Relaxation rate of a facilitated spin chain with additive rates

In equilibrium the sites of an infinite chain independently hold 0 or 1, with probabilities 1/3 and 2/3. Site i is redrawn at a rate equal to the number of the sets {i − 1}, {i + 1} and {i + 2} that hold only 1's. Bound the generator's gap Δ.

All bounds are rounded outwards (lower ones down, upper ones up). The percentage width comes from the printed bounds.

Minus the generator is H = Σhᵢ, where hᵢ = g(1 − average over site i), and the rate g depends on the context, which is written with a dot for that site. A site with 11 on its right is always mobile, so that string can spread to free any site, and only constants are invariant.

On 2 free sites (in parentheses) between fixed ones, the nonzero blocks of H are
0(00,01,10,11)01 (and 1 more with this spectrum): [[2,−2,0,0], [−1,3,0,−2], [0,0,4,−4], [0,−1,−2,3]]/3, characteristic polynomial x(3x − 4)(3x² − 8x + 3), eigenvalues 0, (4 − √7)/3, 4/3, (4 + √7)/3
0(00,01,10,11)10 (and 1 more with this spectrum): [[4,−2,−2,0], [−1,5,0,−4], [−1,0,5,−4], [0,−2,−2,4]]/3, eigenvalues 0, 4/3, 5/3, 3
0(00,01,10,11)11 (and 1 more with this spectrum): [[6,−4,−2,0], [−2,6,0,−4], [−1,0,7,−6], [0,−2,−3,5]]/3, characteristic polynomial x(9x³ − 72x² + 179x − 138), eigenvalues 0, 1.55, 2.51, 3.94
0(01,10,11)00: [[2,0,−2], [0,2,−2], [−1,−1,2]]/3, eigenvalues 0, 2/3, 4/3
1(00,01,10,11)11: [[8,−4,−4,0], [−2,8,0,−6], [−2,0,8,−6], [0,−3,−3,6]]/3, characteristic polynomial x(3x − 8)(3x² − 22x + 36), eigenvalues 0, (11 − √13)/3, 8/3, (11 + √13)/3

On 3 free sites, the slowest blocks of H are
0(000,001,010,011,100,101,110,111)01: [[2,−2,0,0,0,0,0,0], [−1,5,0,−2,0,−2,0,0], [0,0,6,−4,0,0,−2,0], [0,−1,−2,7,0,0,0,−4], [0,0,0,0,4,−2,−2,0], [0,−1,0,0,−1,6,0,−4], [0,0,−1,0,−1,0,6,−4], [0,0,0,−2,0,−2,−2,6]]/3, eigenvalues 0, 0.498, 1.12, 1.50, 1.74, …
0(001,010,011,100,101,110,111)00: [[4,0,−2,0,−2,0,0], [0,4,−2,0,0,−2,0], [−1,−1,6,0,0,0,−4], [0,0,0,2,0,−2,0], [−1,0,0,0,5,0,−4], [0,−1,0,−1,0,4,−2], [0,0,−2,0,−2,−1,5]]/3, characteristic polynomial x(729x⁶ − 7290x⁵ + 28593x⁴ − 56268x³ + 58248x² − 29688x + 5668), eigenvalues 0, 0.459, 1.03, 1.37, 1.79, …
1(000,001,010,011,100,101,110,111)00: [[2,0,0,0,−2,0,0,0], [0,6,0,−2,0,−4,0,0], [0,0,6,−2,0,0,−4,0], [0,−1,−1,8,0,0,0,−6], [−1,0,0,0,3,0,−2,0], [0,−2,0,0,0,6,0,−4], [0,0,−2,0,−1,0,5,−2], [0,0,0,−3,0,−2,−1,6]]/3, eigenvalues 0, 0.297, 0.854, 1.40, 1.80, …

A short certificate, checked exactly, is M = 0.02{h₁,h₂} + 0.98{h₂,h₃} + {h₁,h₃} + ΣᵢΣ_P aᵢ(P) g(P) Pᵢ ≥ 0, where h = Σg(P) P, with one projector P for each context:
context | g | a₁, a₂, a₃ | g − Σa
0·01 | 1 | 1.03, −0.72, 0.6 | 0.09
0·10 | 1 | −0.2, 0.82, 0.29 | 0.09
0·11 | 2 | 0.6, 1, 0.31 | 0.09
1·00 | 1 | 0.01, 0.4, 0.5 | 0.09
1·01 | 2 | 1.5, −0.1, 0.51 | 0.09
1·10 | 2 | −0.5, 2.35, 0.06 | 0.09
1·11 | 3 | 2.4, 0.4, 0.11 | 0.09
The anticommutators have total weight 1 at each distance up to 2, as in H², and farther terms commute and have products ≥ 0. So the translates of M add up to at most H² − 0.09H, and Δ ≥ 0.09.

Upper bounds. A test function Σₓe^(ikx)uₓ gives Δ ≤ f/S, its Dirichlet form over its variance, per site. Below, [w] is 1 where the string w occurs and 0 elsewhere. For u = [000000] at k = 0, f sums probability × rate × |change|² over one direction of each move that contributes: 00000(1→0)01 4/6561 × 1/3 × 4; 00000(1→0)10 4/6561 × 1/3 × 1; 00000(1→0)11 8/6561 × 2/3 × 1; 10000(1→0)01 8/6561 × 1/3 × 1; 1(1→0)00000 4/2187 × 1/3 × 1. S is the Fourier sum of the covariances at all distances, and both come from unrounded values. The best few distinct bounds from each length of string, with k the best multiple of π/2 or π/3 for each u:
u | mean | covariance at distance 0, 1, … | k | S | f | Δ ≤
[0] | 1/3 | 2/9 | 0 | 2/9 | 4/9 | 2
[00] | 1/9 | 8/81, 2/81 | 0 | 4/27 | 56/243 | 14/9
[01] | 2/9 | 14/81, −4/81 | π | 22/81 | 148/243 | 74/33
[000] | 1/27 | 26/729, 8/729, 2/729 | 0 | 46/729 | 56/729 | 28/23
[100] | 2/27 | 50/729, −4/729, −4/729 | π/2 | 58/729 | 40/243 | 60/29
[0000] | 1/81 | 80/6561, 26/6561, 8/6561, 2/6561 | 0 | 152/6561 | 56/2187 | 21/19
[00000] | 1/243 | 242/59049, 80/59049, 26/59049, 8/59049, … | 0 | 158/19683 | 56/6561 | 84/79
[000000] | 1/729 | 0.00137, 0.000455, 80/531441, 26/531441, … | 0 | 1444/531441 | 56/19683 | 378/361
Optimizing u on 2, 3, 7, 9 sites (2, 4, 64, 256 parameters, 0.3 s) gives Δ ≤ 1.52, 1.17, 0.772, 0.715 at k = 0.

Lower bounds. Let εₘ be the least nonzero level of m consecutive terms with the worst fixed boundary. Terms more than 2 apart commute, so their products are ≥ 0, and ‖h‖ ≤ 3. Squaring the block and adding its translates, as Knabe did, then gives Δ ≥ (mεₘ − 2² × 3)/(m − 2), which no length below makes positive. More flexibly, a semidefinite program makes Σᵢⱼhᵢhⱼ/(m − |i − j|) − γΣhᵢ/m + Y⊗1 − 1⊗Y ≥ 0 on the block, where Y acts on the excited states of m − 1 terms, within each class of strings that they connect. Over all translates Y cancels and only distant products are missing, so H² ≥ γH and Δ ≥ γ.
m | largest matrix | εₘ ≥ | that boundary | unknowns in Y | γ | seconds
3 | 8 | 0.2971 | 1…00 | 45 | 0.108 | 0.03
4 | 16 | 0.2309 | 1…00 | 217 | 0.113 | 0.05
5 | 32 | 0.1957 | 1…00 | 945 | 0.113 | 0.3
6 | 64 | 0.1746 | 1…00 | 3937 | 0.113 | 10
7 | 128 | 0.1608 | 1…00 | – | not run | 0.05
8 | 256 | 0.1512 | 1…00 | – | not run | 0.3

What mattered at m = 5. Each version of that inequality is limited by a worst block state (uncertified), whose products at distance 0, 1, … add up to about the best γ, in units of its energy. With Y = 0 it has 10, 28, 32, 22, 8% of its energy on successive terms, whereas Y forces equal shares.
version | % of its energy in the leading contexts | products by distance | γ
Y = 0 | 1·00: 96, 1·10: 3, 0·10: 1, the rest: <1 | 1.0314, −1.0812, 0.0499, 0.0013, ≈0 | 0.00135
no products beyond distance 2 | 1·00: 96, 1·10: 3, 0·10: 1, the rest: <1 | 1.030, −0.960, 0.041 | 0.111
full | 1·00: 96, 1·10: 3, 0·10: 1, the rest: <1 | 1.028, −0.959, 0.042, 0.001, ≈0 | 0.113

So 0.113 ≤ Δ ≤ 0.715, a width of 84% of the upper bound.